Which orbitals give the best lower bound from a few operators: one C–O π bond and three lone pairs of 2-azetidinone

2-azetidinone (C₃H₅NO, SMILES O=C1CCN1, with its heavy atoms numbered from the left). Its heavy atoms lie in the xy plane. Bond lengths in Å: O–C2 1.20. We keep 8 electrons in 5 atom-centred combinations of RHF/6-31G orbitals, and freeze the other 30. They are 1 = sp(O), 2 = pz(O), 3 = pz(C2), 4 = p(O), 5 = pz(N).

Let a_p and b_p remove an up and a down electron from orbital p, and E_pq = a_p†a_q + b_p†b_q. Then H = Σ h_pq E_pq + ½ Σ (pq|rs) (E_pq E_rs − δ_qr E_ps) is defined by these rounded integrals, with h_pq = h_qp and (pq|rs) = (qp|rs) = (rs|pq). Any others are set to zero. That can drop small repulsion integrals, apart from their mean field, which we add to h. With that and the rounding, this H is only a model of the active space. Energies are in millihartree.
h11 = −4545, h22 = −4240, h33 = −2786, h44 = −4143, h55 = −2378, h14 = −11, h23 = −115, h25 = −28, h35 = −98
(11|11) = 875, (11|22) = 745, (11|33) = 326, (11|44) = 699, (11|55) = 197, (22|22) = 810, (22|33) = 372, (22|44) = 690, (22|55) = 215, (33|33) = 651, (33|44) = 371, (33|55) = 334, (44|44) = 726, (44|55) = 224, (55|55) = 679
(12|12) = 116, (13|13) = 4, (14|14) = 102, (23|23) = 5, (24|24) = 37, (34|34) = 2, (35|35) = 4
(11|23) = −20, (11|25) = 10, (11|35) = −7, (22|23) = −14, (22|25) = 10, (22|35) = −8, (33|23) = −7, (33|25) = 2, (33|35) = −10, (44|23) = −10, (44|25) = 8, (44|35) = −8, (55|14) = 6, (55|23) = −6, (55|25) = 10, (55|35) = −7
(12|13) = −10, (12|15) = 2

E₀ is the lowest energy of this finite-basis H for 8 electrons with total spin 0. ⟨H⟩ is linear in the moments γ_pq = ⟨E_pq⟩ and Γ(pq|rs) = ⟨E_pq E_rs⟩ − δ_qr γ_ps, the spin-free one- and two-electron reduced density matrices (RDMs). As H is real, we can take the state to be real, with γ_pq = γ_qp and Γ(pq|rs) = Γ(rs|pq) = Γ(qp|sr). Minimizing ⟨H⟩ over all values of the moments that meet a chosen set of necessary conditions is a semidefinite program, and gives a lower bound (the variational 2-RDM method, or bootstrap).

Our operators are the excitations E_pq, the triplet excitations M_pq = √6 b_p†a_q, the singlet pairs S_pq = b_q a_p + b_p a_q, the triplet pairs T_pq = √6 a_q a_p, the hole pairs S† and T†, and c_p = √2 a_p and c†. The square roots only clear fractions. Averaging a state over all directions of its spin leaves γ and Γ unchanged, so we always do so, for trial states too. Then γ and Γ determine the averages of our operators' products. Normal ordering gives
⟨M_pq†M_rs⟩ = 3δ_pr γ_qs − Γ(qp|rs) − 2Γ(qs|rp)
⟨S_pq†S_rs⟩ = Γ(pr|qs) + Γ(ps|qr)
⟨T_pq†T_rs⟩ = Γ(pr|qs) − Γ(ps|qr)
⟨c_p†c_q⟩ = γ_pq
For holes, replace γ_pq by 2δ_pq − γ_pq, and add 2δ_pq w_rs + 2δ_rs w_pq − δ_ps w_rq − δ_rq w_ps to each Γ(pq|rs), where w = δ − γ.

The N-representability conditions that we impose are:
- Sum rules, two for the number of electrons and one for the total spin: Σ γ_pp = 8, Σ_r Γ(pq|rr) = 7γ_pq and Σ_r Γ(pr|rq) = −2γ_pq.
- Box bounds: 0 ≤ γ_pp ≤ 2, 0 ≤ Γ(pp|qq) ≤ 4, and any other γ is within ±1 and Γ within ±2.
- ⟨A†A⟩ ≥ 0 for each single operator A above.
- The square O†O has ⟨O†O⟩ ≥ 0 for every real combination O of the operators in a chosen basis, so that their moment matrix ⟨A†B⟩ is positive semidefinite. It has a block for each type of operator, and the constant 1 counts as type E. Complete blocks give the P (S, T), Q (S†, T†) and G (E, M) conditions. With only two holes, Q alone would already be exact.

This H is small enough to diagonalize, so we do that first. To make a trial state, we take the main kets of the exact lowest state, and optimize and round their amplitudes. This trial state, which we don't normalize, gives an upper bound. In its kets, pq creates the singlet pair a_p†b_q† + a_q†b_p†, and pp creates a_p†b_p†.
ψ = 200|11 22 44 55⟩ + 166|11 23 44 55⟩ + 93|11 22 35 44⟩ − 70|11 25 33 44⟩ + 63|11 33 44 55⟩ + 23|11 22 33 44⟩ − 6|22 33 44 55⟩
Its energy is U ≈ −17406.740, and its correlation energy, counted from the determinant of its most occupied natural orbitals, is 24. The orbitals hold 2.00, 1.43, 0.80, 2.00 and 1.78 electrons, each rounded separately. By the gap we mean U minus the lower bound, and by a gain or loss a rise or fall of the lower bound. We also solve with complete blocks beforehand, and use that bound and E₀ to judge our progress and decide when to stop.

We start with these operators in the basis:
Complete blocks: S
The bound is then −17968.

A complete block is the same condition in any orbitals, but a few operators are not, and nor are the box bounds. We add up to 20 operators in these orbitals, and then start again in delocalized orbitals that span the same space. To set that budget, we made a first run in each set of orbitals, not shown here. Each could go past 8 operators while its gap was still large, but had to stop once it had 20 or more. They added 20 and 20 respectively, and both were cut off with their gaps still large. We took the smallest number, but at least 8. At each step we look for single operators or small groups that would rule out the current minimizer, and shortlist them, mainly by cheap estimates that use ψ. We try each candidate by solving again, and keep the one that raises the bound most per operator. Those that we show or work through are picked afterwards: the winner, and a sample that favours large gains and violations. Choices are made before rounding, and ties or very near ties are broken arbitrarily. Gains, losses and computed bounds follow from the rounded gaps, so a very small gain or loss shows as zero. Moments, matrix entries, weights and other diagnostics are each rounded from unrounded values, so they can disagree in the last digits, or show as zero when small. Numbers are computed in floating point unless they are called proved. Proved bounds are rounded outwards, and the windows between them come from the printed numbers, as do percentages. By the minimizer we mean the optimal moments, taken near their analytic centre if they aren't unique.

In tables, O combines the new operators, and perhaps some already in the basis, so that its square has a negative average at the minimizer.

Steps 1 to 4, showing only what we keep:
step | gap | add | O | ⟨O†O⟩ | in ψ | gain
1 | 561 | c2†, c3†, c5† | c5† + 0.9 c3† + 0.8 c2† | −2.6 | 0.05 | 158
2 | 403 | S11†, S44† | S11† + S44† | −7.8 | <0.01 | 127
3 | 275.7 | S22† | S11† + S22† | −5.6 | 0.10 | 136.9
4 | 138.8 | T23†, T35† | T23† + T35† | −10 | 0 | 28.8

The dual solution is a certificate: it writes ⟨H⟩ as the bound plus nonnegative terms, such as weighted squares. A term's slack is its value in ψ, so the slacks add up to the gap and show where the bound, or ψ, falls short. In a tight certificate, an operator's square can therefore have a large weight only if the operator nearly annihilates ψ. A certificate's split into squares isn't unique, so squares that we quote in different places can come from different splits.

Step 5. The gap is 110.0. We try 22 candidates, and show 11.
Slack in each block or other part of the certificate, leaving out any that rounds to zero: box bounds 41, single operators 14, S 36, S† 8, c† 11.
Terms with most slack, taking at most one from each block: 8.9(2 + Γ(14|55)) has 18; the square of S22 − 0.83 S23 + 0.6 S35 + 0.45 S11 + … with weight 7.6 has 11.
(a) The minimizer has Γ(12|13) = 0.88 (0.02 in ψ; coefficient −20 in ⟨H⟩, counting every term with this moment), γ11 = 2, γ22 = 1.27, γ33 = 1.04, Γ(11|11) = 2, Γ(22|33) = 1.32 and Γ(23|32) = 0.37. For O = S11† − 0.7 S23†,
⟨O†O⟩ = [4 − 4γ11 + 2Γ(11|11)] + 0.49[2 − γ22 − γ33 + Γ(22|33) + Γ(23|32)] − 2.8Γ(12|13) = 0.00 + 0.68 − 2.46 = −1.78, against 0.38 in ψ.
Adding S23† gains 11.1.
(b) The minimizer has Γ(14|55) = −2 (0.00 in ψ; coefficient 12 in ⟨H⟩) and γ14 = 0.56 (0.00 in ψ; coefficient −22 in ⟨H⟩). For A = T15† and B = T45†,
⟨A†A⟩ = 6 − 3γ11 − 3γ55 + Γ(11|55) − Γ(15|51) = 0
⟨A†B⟩ = −3γ14 + Γ(14|55) − Γ(15|54) = −4.19, ⟨B†B⟩ = 6 − 3γ44 − 3γ55 + Γ(44|55) − Γ(45|54) = 0
So O = A + B has ⟨O†O⟩ = −8.4, against 0 in ψ.
Adding T15† and T45† gains 23.0, though neither helps alone.
Gains from other candidates: E14 and E33 → 7.7; E14, E33 and E55 → 23.9; E14 and E55 → 17.5; E33 and E41 → 6.4; E33, E41 and E55 → 20.5; M51 and M54 → 17.2; S25† → 8.9; S55† → 4.1; c1† and c4† → 12.3.
We keep T15† and T45†. Since T15† puts an electron into the nearly full sp(O), it nearly annihilates ψ, and its square averages to about 0 there. The new certificate has T15† in the square of T15† + 0.02 T45†, with weight 187, and its cross terms with T15† supply 7.3 of the coefficient 12 of Γ(14|55) in ⟨H⟩.

If a square averages to −v at the minimizer, forcing it up to zero should raise the bound by about kv²/2, where k is its stiffness. A new operator often gains more than that, since it allows other squares too. One extra solve gives the stiffness of every square: 1/k = gᵀ(∇²Φ)⁻¹g, where g is the gradient of that average with respect to the independent moments, and Φ = −μ Σ log det is the interior-point solver's barrier, summed over the blocks and scalar inequalities, at the central path's point with μ = gap/200. These estimates can be a poor guide, so we leave them out at steps where box bounds account for much of the gap.

Step 6. The gap is 87.0. We try 23 candidates, and show 9.
(a) The minimizer has Γ(12|15) = 1.01 (−0.01 in ψ; coefficient 4 in ⟨H⟩), γ11 = 2, γ22 = 1.27, γ55 = 1.76, Γ(11|11) = 2, Γ(22|55) = 2.09 and Γ(25|52) = −0.98. For O = S11† − S25†,
⟨O†O⟩ = [4 − 4γ11 + 2Γ(11|11)] + [2 − γ22 − γ55 + Γ(22|55) + Γ(25|52)] − 4Γ(12|15) = 0.00 + 0.08 − 4.04 = −3.96, against 0.18 in ψ.
Adding S25† would give the enlarged matrix the lowest eigenvalue −2.1, whose eigenvector's square has stiffness 6.0, which suggests a gain of 13. It gains 8.8.
(b) The minimizer has Γ(12|13) = 0.88 (0.02 in ψ; coefficient −20 in ⟨H⟩), γ33 = 1.04, Γ(22|33) = 1.31 and Γ(23|32) = 0.37. For O = S11† − 0.7 S23†,
⟨O†O⟩ = [4 − 4γ11 + 2Γ(11|11)] + 0.49[2 − γ22 − γ33 + Γ(22|33) + Γ(23|32)] − 2.8Γ(12|13) = 0.00 + 0.67 − 2.46 = −1.79, against 0.38 in ψ.
Adding S23† would give eigenvalue −1.3 and stiffness 12, so we expect 10. It gains 11.2.
(c) The minimizer has Γ(11|35) = −1.15 (1.02 in ψ; coefficient −14 in ⟨H⟩) and Γ(13|51) = 1.04 (−0.51 in ψ; coefficient 0 in ⟨H⟩). For A = T13† and B = T15†,
⟨A†A⟩ = 6 − 3γ11 − 3γ33 + Γ(11|33) − Γ(13|31) = 0
⟨A†B⟩ = −3γ35 + Γ(11|35) − Γ(13|51) = −3.64, ⟨B†B⟩ = 6 − 3γ11 − 3γ55 + Γ(11|55) − Γ(15|51) = 0
So O = A + B has ⟨O†O⟩ = −7.3, against 0 in ψ.
Adding T13† would give eigenvalue −3.6 and stiffness 0.86, so we expect 5.6. It gains 3.6.
Gains from other candidates: E15 and E45 → 5.3; E51 and E54 → 8.5; M21 and M31 → 4.2; S14† → 1.7; S33† → 4.7; S55† → 4.0.
We keep S23†, which puts a singlet pair into pz(O) and pz(C2). The new certificate has S23† in the square of S22† − 0.1 S11† + 0.09 S23† + 0.03 S44†, with weight 124, and its cross terms with S23† supply −45 of the coefficient −230 of γ23 in ⟨H⟩.

Step 7. The gap is 75.8. We try 23 candidates, and show 9.
Slack by part: box bounds 16, single operators 4, S 36, S† 9, c† 11.
Terms with most slack: the square of S22† + 0.09 S23† + 0.06 S44† − 0.05 S11† with weight 125 has 9; the square of c3† + 0.75 c2† + 0.72 c5† with weight 109 has 9.
(a) The minimizer has γ33 = 1.02 (0.80 in ψ), Γ(33|33) = 0.04 (0.23 in ψ), Γ(23|33) = 0.11 (0.27 in ψ; coefficient −14 in ⟨H⟩), γ22 = 1.33, γ23 = 0.81, Γ(22|33) = 1.36 and Γ(23|32) = 0.31. For O = S33† + 0.6 S23†,
⟨O†O⟩ = [4 − 4γ33 + 2Γ(33|33)] + 0.36[2 − γ22 − γ33 + Γ(22|33) + Γ(23|32)] + 1.2[2Γ(23|33) − 2γ23] = 0.00 + 0.48 − 1.68 = −1.20, against 0.32 in ψ.
Adding S33† would give eigenvalue −1.0 and stiffness 21, so we expect 11. It gains 27.6.
(b) The minimizer has Γ(22|23) = 0.75 (0.63 in ψ; coefficient −28 in ⟨H⟩) and Γ(22|22) = 0.67. For O = M32 + 0.8 M22,
⟨O†O⟩ = [3γ22 − 2Γ(22|33) − Γ(23|32)] + 0.64[3γ22 − 3Γ(22|22)] − 4.8Γ(22|23) = 0.96 + 1.27 − 3.60 = −1.37, against 0.28 in ψ.
Adding M22 and M32 would give eigenvalue −0.83 and stiffness 170, so we expect 59. They gain 33.4.
(c) The minimizer has Γ(25|25) = −0.98 (0.02 in ψ; coefficient 0 in ⟨H⟩), γ55 = 1.72 and Γ(55|55) = 1.45. For O = S22† + S55†,
⟨O†O⟩ = [4 − 4γ22 + 2Γ(22|22)] + [4 − 4γ55 + 2Γ(55|55)] + 4Γ(25|25) = 0.02 + 0.02 − 3.92 = −3.88, against 0.23 in ψ.
Adding S55† would give eigenvalue −2.7 and stiffness 1.0, so we expect 3.6. It gains 6.1.
Gains from other candidates: E51 and E54 → 8.0; M14, M41 and M55 → 11.2; M41 and M55 → 9.6; M51 and M54 → 8.1; S25† → 22.5; T13† → 3.4.
We keep S33†, which puts a singlet pair into pz(C2). The operator S33† + 1.5 S23† puts an electron into the bonding combination of pz(C2) and pz(O), φ3 + 1.5φ2 (where φ_p is orbital p), which already holds 1.96 electrons. So its square averages to only 0.076 in ψ, against 1.3 for S33† alone. The new certificate has S33† in the square of S33† + 0.8 S23† − 0.57 S22† + …, with weight 33, and its cross terms with S33† supply −105 of the coefficient −230 of γ23 in ⟨H⟩.

Step 8. The gap is 48.2. We try 24 candidates, and show 11.
Terms with most slack: the square of S45 + 0.65 S15 + 0.57 S13 − 0.52 S12 + … with weight 3.2 has 9; the square of S22† + 0.52 S23† + 0.32 S33† + 0.15 S44† + … with weight 76 has 4.0.
(a) The minimizer has Γ(35|44) = 2 (1.02 in ψ; coefficient −16 in ⟨H⟩) and Γ(34|45) = −1.20 (−0.51 in ψ; coefficient 0 in ⟨H⟩). For A = T34† and B = T45†,
⟨A†A⟩ = 6 − 3γ33 − 3γ44 + Γ(33|44) − Γ(34|43) = 0
⟨A†B⟩ = 3γ35 + Γ(34|45) − Γ(35|44) = −1.67, ⟨B†B⟩ = 6 − 3γ44 − 3γ55 + Γ(44|55) − Γ(45|54) = 0
So O = A + B has ⟨O†O⟩ = −3.3, against 0 in ψ.
Adding T34† gains 1.6.
(b) The minimizer has Γ(12|15) = −0.68 (−0.01 in ψ; coefficient 4 in ⟨H⟩), γ11 = 2.00, γ22 = 1.45, γ55 = 1.77, Γ(11|11) = 2.00, Γ(22|55) = 2.43 and Γ(25|52) = −1.21. For O = S11† + S25†,
⟨O†O⟩ = [4 − 4γ11 + 2Γ(11|11)] + [2 − γ22 − γ55 + Γ(22|55) + Γ(25|52)] + 4Γ(12|15) = 0.00 + 0.00 − 2.72 = −2.72, against 0.13 in ψ.
Adding S25† gains 9.8.
(c) The minimizer has Γ(22|35) = 2 (0.84 in ψ; coefficient −16 in ⟨H⟩) and Γ(23|52) = −1.56 (−0.69 in ψ; coefficient 0 in ⟨H⟩). For A = T23† and B = T25†,
⟨A†A⟩ = 6 − 3γ22 − 3γ33 + Γ(22|33) − Γ(23|32) = 0
⟨A†B⟩ = −3γ35 + Γ(22|35) − Γ(23|52) = 2.03, ⟨B†B⟩ = 6 − 3γ22 − 3γ55 + Γ(22|55) − Γ(25|52) = 0
So O = A − B has ⟨O†O⟩ = −4.1, against 0 in ψ.
Adding T25† gains 8.3.
Gains from other candidates: E51 and E54 → 8.6; M12, M15 and M51 → 1.7; M14, M41 and M55 → 11.7; M14 and M55 → 11.7; M41 and M55 → 10.0; S35† → 7.2; S55† → 1.8; T13† → 3.6.
We keep S25†, which puts a singlet pair into pz(O) and pz(N). To see why S25† and S23† go together, note that S25†|11 25 33 44⟩ = S23†|11 23 44 55⟩. These kets have amplitudes −70 and 166 in ψ, so they cancel in S25† + 0.42 S23†. Its square averages to less than 0.0001 in ψ, against 0.15 for S25† alone. The new certificate has S25† in the square of S25† + 0.19 S23† − 0.14 S22† + 0.011 S11† + …, with weight 61, and its cross terms with S25† supply 2.8 of the coefficient 4 of Γ(12|15) in ⟨H⟩.

Step 9. The gap is 38.4. We try 22 candidates, and show 10.
Slack by part: box bounds 16.3, single operators 1.9, S 17.7, S† 1.0, c† 1.5.
The off-diagonal moments that lower the minimizer's energy most, relative to ψ, are Γ(22|35) = 2 (0.84 in ψ; coefficient −16 in ⟨H⟩), Γ(11|23) = 2 (1.58 in ψ; coefficient −40 in ⟨H⟩), γ14 = 0.75 (0.00 in ψ; coefficient −22 in ⟨H⟩) and Γ(35|44) = 2 (1.02 in ψ; coefficient −16 in ⟨H⟩).
add | O | ⟨O†O⟩ | in ψ | gain
E51, E54 | E51 + E54 | −2.0 | 0.44 | 8.6
M11, M41 | M11 + M41 | −5.8 | 0 | 0.7
M13, M15 | M13 − M15 | −5.2 | <0.01 | 4.8
M14, M44, M55 | M14 − 0.7 M55 + 0.6 M44 | −8.3 | 0.32 | 11.3
M14, M55 | M14 − 0.9 M55 | −6.2 | 0.52 | 11.3
S15†, S45† | S15† + S45† | −5.0 | 0 | 11.5
S35† | S35† − 0.8 S23† | −0.78 | 0.050 | 3.2
S55† | S22† − S55† | −2.8 | 0.05 | 3.3
T13† | T13† + T15† | −7.5 | 0 | 3.7
T25† | T23† − T25† | −4.4 | 0 | 8.8
We keep T25†, which puts a triplet pair into pz(O) and pz(N).

Steps 10 to 14, showing only what we keep:
step | gap | add | O | ⟨O†O⟩ | in ψ | gain
10 | 29.57 | S15†, S45† | S15† + S45† | −5.0 | 0 | 11.58
11 | 17.99 | S35† | S35† − 0.8 S22† − 0.7 S23† | −1.6 | 0.02 | 4.02
12 | 13.97 | S55† | S55† − 0.8 S22† | −0.22 | 0.024 | 3.74
13 | 10.23 | S13† | S13† + S15† | −0.94 | 0 | 2.24
14 | 7.99 | S12† | S12† − S15† | −1.1 | 0 | 2.82

With 20 operators added, the bound is −17411.91 and the gap is 5.17.

The sum-of-squares certificate for the conditions that we chose, rounded to rational numbers and verified in exact arithmetic, proves E₀ ≥ −17411.92. These are some of its main squares:
weight | operator | slack
162 | S35† + 0.25 S33† − 0.22 S23† + 0.08 S22† + … | 0.02
84 | S33 − 0.75 S23 − 0.5 S35 + 0.3 S22 + … | 0.6
71 | c5† + 0.63 c3† + 0.31 c2† | 0.9
The operator S33† + 2.3 S35† puts an electron into the bonding combination of pz(C2) and pz(N), φ3 + 2.3φ5, which already holds 2.00 electrons. So its square averages to only 0.006 in ψ, against 1.3 for S33† alone.

With the trial state, we have proved −17411.92 ≤ E₀ ≤ −17406.74, a window of 5.18, or 22% of ψ's correlation energy. Our earlier diagonalization gave E₀ ≈ −17406.78, so the lower bound is off by 5.14 and the upper by 0.04.

Now take delocalized orbitals. In terms of the first set of orbitals χ, they are:
1 = sp(O) ≈ χ1
2 = πz(O–C2) + pz(N) ≈ 0.58χ2 + 0.60χ3 + 0.55χ5
3 = p(O) ≈ χ4
4 = πz(O–C2) − pz(N) ≈ 0.64χ2 + 0.08χ3 − 0.77χ5
5 = πz*(O–C2) ≈ 0.50χ2 − 0.80χ3 + 0.33χ5
The integrals are rounded afresh, so E₀ may change a little:
h11 = −4545, h22 = −3322, h33 = −4143, h44 = −3107, h55 = −2974, h13 = −11, h24 = −718, h25 = −325, h45 = −576
(11|11) = 875, (11|22) = 418, (11|33) = 699, (11|44) = 409, (11|55) = 441, (22|22) = 434, (22|33) = 429, (22|44) = 417, (22|55) = 459, (33|33) = 726, (33|44) = 405, (33|55) = 451, (44|44) = 457, (44|55) = 402, (55|55) = 533
(12|12) = 35, (13|13) = 102, (14|14) = 44, (15|15) = 41, (23|23) = 14, (24|24) = 166, (25|25) = 107, (34|34) = 15, (35|35) = 11, (45|45) = 95
(11|24) = 203, (11|25) = 110, (11|45) = 171, (22|13) = 2, (22|24) = 29, (22|45) = 17, (33|24) = 178, (33|25) = 75, (33|45) = 138, (44|13) = 3, (44|24) = −20, (44|25) = 59, (44|45) = −5, (55|24) = 57, (55|25) = −50, (55|45) = 26
(12|14) = 39, (12|15) = 35, (13|24) = −3, (14|15) = 41, (23|34) = 14, (23|35) = 10, (24|25) = 18, (24|45) = 117, (25|45) = 36, (34|35) = 11

As before, we first diagonalize H, solve with complete blocks, and make a trial state:
ψ = 500|11 22 33 44⟩ − 48|11 22 33 55⟩ − 46|11 33 44 55⟩ + 23|11 24 33 55⟩ − 14|11 25 33 44⟩ − 10|11 22 33 45⟩ − 9|22 33 44 55⟩ − 3|11 22 44 55⟩
Its energy is U ≈ −17409.077, and its correlation energy, counted from its first ket, is 23. The orbitals hold 2.00, 1.98, 2.00, 1.98 and 0.05 electrons, each rounded separately.

With the same starting basis, the bound is −20478.

Steps 1 and 2, showing only what we keep:
step | gap | add | O | ⟨O†O⟩ | in ψ | gain
1 | 3069 | T24†, T25†, T45† | T25† − 0.9 T24† − 0.9 T45† | −21 | 0 | 1452
2 | 1617 | S22†, S24†, S44† | S22† + S44† − 0.8 S24† | −12 | 0.1 | 614

Step 3. The gap is 1003. We try 22 candidates, and show 8.
Terms with most slack: the square of S24 + 0.76 S45 − 0.49 S44 − 0.44 S25 + … with weight 70 has 272.
(a) The minimizer has γ55 = 1.47 (0.05 in ψ), Γ(45|45) = −1.46 (−0.19 in ψ; coefficient 95 in ⟨H⟩), γ44 = 2, Γ(44|44) = 2 and Γ(55|55) = 1.40. For O = S44† + 0.9 S55†,
⟨O†O⟩ = [4 − 4γ44 + 2Γ(44|44)] + 0.81[4 − 4γ55 + 2Γ(55|55)] + 3.6Γ(45|45) = 0.00 + 0.75 − 5.26 = −4.51, against 2.5 in ψ.
Adding S55† would give eigenvalue −3.3 and stiffness 64, so we expect 348. It gains 93.
(b) The minimizer has Γ(24|54) = −1.07 (−0.01 in ψ; coefficient 234 in ⟨H⟩), Γ(25|52) = −1.47 (−0.02 in ψ; coefficient 107 in ⟨H⟩), γ22 = 2 and Γ(22|55) = 2.95. For O = S25† + S44†,
⟨O†O⟩ = [2 − γ22 − γ55 + Γ(22|55) + Γ(25|52)] + [4 − 4γ44 + 2Γ(44|44)] + 4Γ(24|54) = 0.01 + 0.00 − 4.28 = −4.27, against 0.02 in ψ.
Adding S25† would give eigenvalue −2.2 and stiffness 160, so we expect 387. It gains 129.
Gains from other candidates: E24 and E45 → 99; M24 and M44 → 161; M24 and M45 → 100; M25, M45 and M55 → 104; S11† → 19; c2† and c4† → 156.
We keep S25†, which puts a singlet pair into πz(O–C2) + pz(N) and πz*(O–C2). Since S25† puts an electron into the nearly full πz(O–C2) + pz(N), it nearly annihilates ψ, and its square averages to only 0.0031 there. The new certificate has S25† in the square of S25† + 0.53 S44† − 0.26 S22† + 0.03 S24†, with weight 76, and its cross terms with S25† supply 161 of the coefficient 234 of Γ(24|54) in ⟨H⟩.

Step 4. The gap is 874. We try 23 candidates, and show 7.
Slack by part: box bounds 89, single operators 2, S 781, S† 2.
add | lowest eigenvector of the enlarged matrix | eigenvalue −v | eigenvector's square in ψ | k | kv²/2 | gain
E24, E55 | 0.8 E24 − 0.5 E55 | −1.2 | 0.08 | 230 | 166 | 72
M14, M41 | 0.7 M14 − 0.7 M41 | −4.1 | 0.05 | 6.6 | 55 | 42
M24, M44 | 0.7 M24 + 0.7 M44 | −3.0 | 0.06 | 57 | 257 | 122
S11† | 0.7 S11† + 0.5 S44† + 0.3 S24† + 0.3 S25† + … | −3.6 | 0.03 | 21 | 136 | 149
T15†, T23†, T35† | 0.7 T35† − 0.5 T15† + 0.5 T23† | −5.7 | 0 | 1.9 | 31 | 41
T15†, T35† | 0.7 T15† − 0.7 T35† | −4.3 | 0 | 2.1 | 19 | 8
c2†, c4† | 0.7 c2† + 0.7 c4† | −1.0 | 0.04 | 530 | 265 | 98
We keep S11†, which puts a singlet pair into sp(O).

Step 5. The gap is 725. We try 23 candidates.
Terms with most slack: the square of S45 + 0.98 S24 + 0.9 S33 + 0.89 S11 + … with weight 25 has 224.
As a check, we then solve for each operator not yet in block S†, with these gains: S12† → 0; S13† → 0; S14† → 0; S15† → 0; S23† → 0; S33† → 144; S34† → 0; S35† → 0; S45† → 110; S55† → 56.
The best of these is also the best of our candidates. We keep S33†, which puts a singlet pair into p(O).

Step 6. The gap is 581. We try 23 candidates, and show 11.
(a) The minimizer has Γ(13|44) = −2 (0.00 in ψ; coefficient 6 in ⟨H⟩) and Γ(14|43) = 1.89 (0.00 in ψ; coefficient 0 in ⟨H⟩). For A = T14† and B = T34†,
⟨A†A⟩ = 6 − 3γ11 − 3γ44 + Γ(11|44) − Γ(14|41) = 0
⟨A†B⟩ = −3γ13 + Γ(13|44) − Γ(14|43) = −4.39, ⟨B†B⟩ = 6 − 3γ33 − 3γ44 + Γ(33|44) − Γ(34|43) = 0
So O = A + B has ⟨O†O⟩ = −8.8, against 0 in ψ.
Adding T14† and T34† would give eigenvalue −4.4 and stiffness 1.5, so we expect 15. They gain 4, though neither helps alone.
(b) The minimizer has Γ(24|25) = −0.62 (0.00 in ψ; coefficient 36 in ⟨H⟩), Γ(45|54) = −1.16 (−0.02 in ψ; coefficient 95 in ⟨H⟩), γ55 = 1.16 (0.05 in ψ), γ22 = 1.99, γ44 = 2.00, Γ(22|22) = 1.99 and Γ(44|55) = 2.32. For O = S22† + S45†,
⟨O†O⟩ = [4 − 4γ22 + 2Γ(22|22)] + [2 − γ44 − γ55 + Γ(44|55) + Γ(45|54)] + 4Γ(24|25) = 0.02 + 0.00 − 2.48 = −2.46, against 0.02 in ψ.
Adding S45† would give eigenvalue −1.7 and stiffness 90, so we expect 130. It gains 142.
Gains from other candidates: the constant and E42 → 33; E42 and E44 → 58; E42 and E55 → 62; M24 and M44 → 106; S55† → 104; T23 and T35 → 27; T12†, T14† and T34† → 14; T12† and T34† → 9; c2† and c4† → 90.
We keep S45†, which puts a singlet pair into πz(O–C2) − pz(N) and πz*(O–C2).

Step 7. The gap is 439. We try 22 candidates, and show 9.
Terms with most slack: the square of S24 − 0.59 S22 − 0.57 S44 − 0.26 S55 + … with weight 47 has 214.
add | eigenvector | −v | in ψ | k | kv²/2 | gain
1, E24 | 0.9 E24 − 0.5 | −0.61 | 0.31 | 980 | 182 | 55
E25, E45 | 0.7 E25 + 0.7 E45 | −1.0 | 0.04 | 690 | 345 | 101
M12, M15 | 0.7 M12 − 0.7 M15 | −2.9 | <0.01 | 21 | 88 | 53
M22, M42 | 0.7 M22 + 0.7 M42 | −3.0 | 0.07 | 72 | 324 | 142
M24, M44 | 0.7 M24 + 0.7 M44 | −3.0 | 0.06 | 74 | 333 | 158
S55† | 0.6 S55† + 0.4 S22† + 0.4 S24† + 0.4 S44† + … | −1.6 | 0.79 | 46 | 59 | 98
T14†, T23†, T34† | 0.7 T14† + 0.5 T34† + 0.5 T23† | −6.1 | 0 | 1.7 | 32 | 16
T14†, T34† | 0.7 T14† + 0.7 T34† | −4.6 | 0 | 1.3 | 14 | 4
c2†, c4† | 0.7 c2† + 0.7 c4† | −1.0 | 0.04 | 780 | 390 | 126
We keep S55†, which puts a singlet pair into πz*(O–C2).

Step 8. The gap is 341. We try 22 candidates, and show 12.
Slack by part: box bounds 91, S 229, S† 21.
(a) The minimizer has Γ(24|44) = 0.75 (−0.01 in ψ; coefficient −40 in ⟨H⟩), γ44 = 1.64 (1.98 in ψ), Γ(22|44) = 2.94, Γ(24|42) = −1.43 and Γ(44|44) = 1.41. For O = M24 + M44,
⟨O†O⟩ = [3γ44 − 2Γ(22|44) − Γ(24|42)] + [3γ44 − 3Γ(44|44)] − 6Γ(24|44) = 0.47 + 0.69 − 4.50 = −3.34, against 0.13 in ψ.
Adding M24 and M44 gains 105.
(b) The minimizer has γ24 = 0.73 (−0.02 in ψ; coefficient −1436 in ⟨H⟩) and γ22 = 1.82. For O = c2† + 0.9 c4†,
⟨O†O⟩ = [2 − γ22] + 0.81[2 − γ44] − 1.8γ24 = 0.18 + 0.29 − 1.31 = −0.84, against 0.073 in ψ.
Adding c2† and c4† gains 76.
Gains from other candidates: E24 and E55 → 67; M12 and M15 → 40; M22 and M42 → 93; M25 and M45 → 88; S12† and S14† → 44; S13† → 5; T25 and T45 → 26; T12†, T14† and T34† → 16; T12† and T34† → 11; T14† and T34† → 5.
We keep M24 and M44. The new certificate has M24 in the square of M44 + 0.92 M24, with weight 58.

Steps 9 to 14, showing only what we keep:
step | gap | add | O | ⟨O†O⟩ | in ψ | gain
9 | 235.5 | M22 | M22 + 0.9 M24 + 0.9 M44 | −1.0 | 0.05 | 33.1
10 | 202.4 | M12, M15 | M12 − M15 | −4.7 | <0.01 | 37.3
11 | 165.1 | M14 | M14 − M15 | −6.4 | <0.01 | 37.4
12 | 127.7 | M11 | M11 − 0.9 M24 | −4.1 | 0.04 | 28.4
13 | 99.3 | M45 | M11 − 0.9 M45 | −4.7 | 0.05 | 35.5
14 | 63.8 | M25 | M11 − 0.9 M25 | −3.5 | 0.05 | 16.9

With 20 operators added, the bound is −17456.0 and the gap is 46.9.

The sum-of-squares certificate for the conditions that we chose, rounded to rational numbers and verified in exact arithmetic, proves E₀ ≥ −17456.0. These are some of its main squares:
weight | operator | slack
336 | S24† − 0.28 S25† − 0.12 S44† + 0.08 S45† + … | 0.01
100 | S55 − 0.6 S25 − 0.55 S45 + 0.1 S22 + … | 0.7
72 | M22 + 0.94 M44 + 0.66 M24 − 0.24 M45 + … | 1.4
Note that S55|11 33 44 55⟩ = S22|11 22 33 44⟩. These kets have amplitudes −46 and 500 in ψ, so they cancel in S55 + 0.092 S22. Its square averages to 0.054 in ψ, against 0.087 for S55 alone.

With the trial state, we have proved −17456.0 ≤ E₀ ≤ −17409.0, a window of 47.0, or 2.0 times ψ's correlation energy. Our earlier diagonalization gave E₀ ≈ −17409.1, so the lower bound is off by 46.9 and the upper by 0.1.

Each set of orbitals has its own trial state, and complete blocks would leave them gaps of 0.040 and 0.002. So to compare them, we give how far each gap is above that:
operators added, at most | atom-centred orbitals | delocalized orbitals
0 | 561 | 3069
4 | 403 | 1617
8 | 110.0 | 725
12 | 48.2 | 341
16 | 17.95 | 165.1
20 | 5.13 | 46.9